Bounds on ground-state correlations in the spinless t–V model on a chain with four-rings and four sites per cell at n = 1/2

Spinless fermions move on an infinite one-dimensional lattice with sites A, B, C and D in each cell. Each cell's bonds, with the far end's cell offset in brackets, are of three types:
  α: A–B, A–B(1)
  β: A–C, A–C(1)
  γ: B–D
Coordination numbers are 4 for A, 3 for B, 2 for C, and 1 for D.

  H = Σ_bonds [−t T_ij + V q_i q_j],

with T_ij = c†_i c_j + h.c. and q_i = n_i − ½. Here t = 1 and V = 1.5. There are n = 1/2 fermions per site, or 2 per cell, and e is the ground-state energy per site. What can be proved about ⟨q(A0) q(C0)⟩ and ⟨T(A0,B0)⟩ and about other local means, in any ground state averaged over the translations and point symmetries of H? Sites are named by position, so B1 is site B of cell 1.

Bounds and proved ranges are rounded outwards (lower ends down, upper ends up). Percentages and ratios come from the printed numbers.

Averaging also over the particle–hole symmetry changes none of the means bounded here. The state's expectation values (moments) have the given density, and obey four more kinds of constraint. Minimizing and maximizing a mean over all symmetric moments that do so is a semidefinite program, whose dual certifies the range.

Positivity: ⟨O†O⟩ ≥ 0 for every O on one bond, and for all linear combinations of the following. Operators are taken from windows: those of radius 0 to 7, counted in bonds, around the sites A0 C0 hold 2, 6, 11, 15, 19, 23, 27 and 31 sites. The largest supplies c_i. That of radius 5 supplies n_i; c†_i c_j; c_i c_j; q_i c_j. Here a pair i, j is a bond. Adjoints are included. Positivity is also imposed for all O on the sites A0 B0 A1 B1 C1 D1. These involve 691 moments and give e ≥ −0.8658.

Energy: a ground state lies below every trial state. Uncorrelated sites, filled at random, have energy 0. A Hartree–Fock state with about equal densities on equivalent sites gives e ≤ −0.8278. Matrix-product states of bond dimension 16 and 40 give e ≤ −0.8426 and −0.8430. So the moments' energy is held below −0.8430.

Stationarity: ⟨[H, O]⟩ = 0 for every number-conserving O. A search among O of low degree gave 20 independent equations with no new moments, raising the bound to −0.8633. An example follows.
O = q_k c†_i c_j − h.c., with i = B1, j = A1, k = D1, gives after merging equivalent terms
  0.375⟨T(A1,B1)⟩ − 2⟨q(A1) q(D1)⟩ + 2⟨q(B1) q(D1)⟩ − ⟨q(B1) T(A1,D1)⟩ + ⟨q(D1) T(B1,C1)⟩ + ⟨q(D1) T(B1,B2)⟩ + ⟨q(D1) T(B1,C2)⟩ − ⟨q(D1) T(A0,A1)⟩ − 1.5⟨q(C1) q(D1) T(A1,B1)⟩ − 1.5⟨q(D1) q(B2) T(A1,B1)⟩ − 1.5⟨q(D1) q(C2) T(A1,B1)⟩ + 1.5⟨q(A0) q(D1) T(A1,B1)⟩ = 0.
From the best trial state's unrounded means these terms are about 0.099, −0.124, −0.439, 0.096, 0.127, 0.011, 0.031, 0.020, 0.087, 0.018, 0.039 and 0.035, which cancel to three decimals. Without stationarity, the moments found at the lowest and highest ⟨q(A0) q(C0)⟩ make it −0.15 and 0.16.

Stability: the state is a ground state of H − μN for some chemical potential μ, so ⟨O†[H − μN, O]⟩ ≥ 0. This is imposed for linear combinations of one-site operators from the window of radius 5. Particle–hole symmetry allows μ = 0, so they may add or remove particles. For Hermitian O it is the sum rule ⟨[O, [H, O]]⟩ ≥ 0:
  O = q(A0) gives 2⟨T(A0,B0)⟩ + 2⟨T(A0,C0)⟩ ≥ 0.

The table has the proved ranges as constraints are added, and then as some are weakened again.
constraints | ⟨q(A0) q(C0)⟩ | ⟨T(A0,B0)⟩ | seconds
single bonds and energy | −0.250 to 0.250 | −0.752 to 1.000 | <0.1
positivity and energy | −0.196 to −0.100 | 0.122 to 0.402 | 3
+ stationarity | −0.175 to −0.103 | 0.231 to 0.300 | 3
+ stability | −0.175 to −0.103 | 0.231 to 0.300 | 3
all four, with the mean-field ceiling −0.8278 | −0.183 to −0.084 | 0.213 to 0.319 | 3
no energy ceiling | −0.226 to −0.050 | 0.101 to 0.447 | 3
no energy ceiling and no stability | −0.250 to 0.250 | −0.625 to 0.602 | 2
For ⟨q(A0) q(C0)⟩, stationarity narrows the range by 25%. With no ceiling it is 2.4 times as wide, and there stability cuts 65% of the range. For ⟨T(A0,B0)⟩, stationarity narrows the range by 75%. With no ceiling it is 5.0 times as wide, and there stability cuts 72% of the range.

With all constraints, the proved ranges are these, beside uncertified values.
mean | bonds apart | proved range | best trial state | mean field
⟨T(A0,B0)⟩ | 1 | 0.231 to 0.300 | 0.264 | 0.266
⟨T(A0,C0)⟩ | 1 | 0.434 to 0.567 | 0.517 | 0.485
⟨T(B0,D0)⟩ | 1 | 0.733 to 0.901 | 0.866 | 0.836
⟨q(A0) q(C0)⟩ | 1 | −0.175 to −0.103 | −0.133 | −0.144
⟨q(A0) q(B0)⟩ | 1 | −0.107 to −0.046 | −0.072 | −0.071
⟨q(B0) q(D0)⟩ | 1 | −0.225 to −0.187 | −0.220 | −0.219
⟨q(A0) q(D0)⟩ | 2 | 0.027 to 0.101 | 0.062 | 0.062
⟨q(B0) q(C1)⟩ | 2 | −0.013 to 0.108 | 0.043 | 0.060
⟨q(B0) q(C0)⟩ | 2 | 0.030 to 0.097 | 0.057 | 0.059
⟨q(A0) q(A1)⟩ | 2 | 0.001 to 0.117 | 0.055 | 0.070
⟨q(C0) q(C1)⟩ | 2 | −0.038 to 0.157 | 0.064 | 0.093
⟨q(B0) q(B1)⟩ | 2 | −0.015 to 0.076 | 0.026 | 0.037

The ranges prove, for instance, ⟨T(A0,C0)⟩ > ⟨T(A0,B0)⟩, ⟨T(B0,D0)⟩ > ⟨T(A0,B0)⟩, ⟨T(B0,D0)⟩ > ⟨T(A0,C0)⟩ and ⟨q(A0) q(C0)⟩ > ⟨q(B0) q(D0)⟩. They exclude none of the mean-field values. The energy itself is known to 2.4% of the 0.8430 gained over the uncorrelated sites: −0.8633 ≤ e ≤ −0.8430.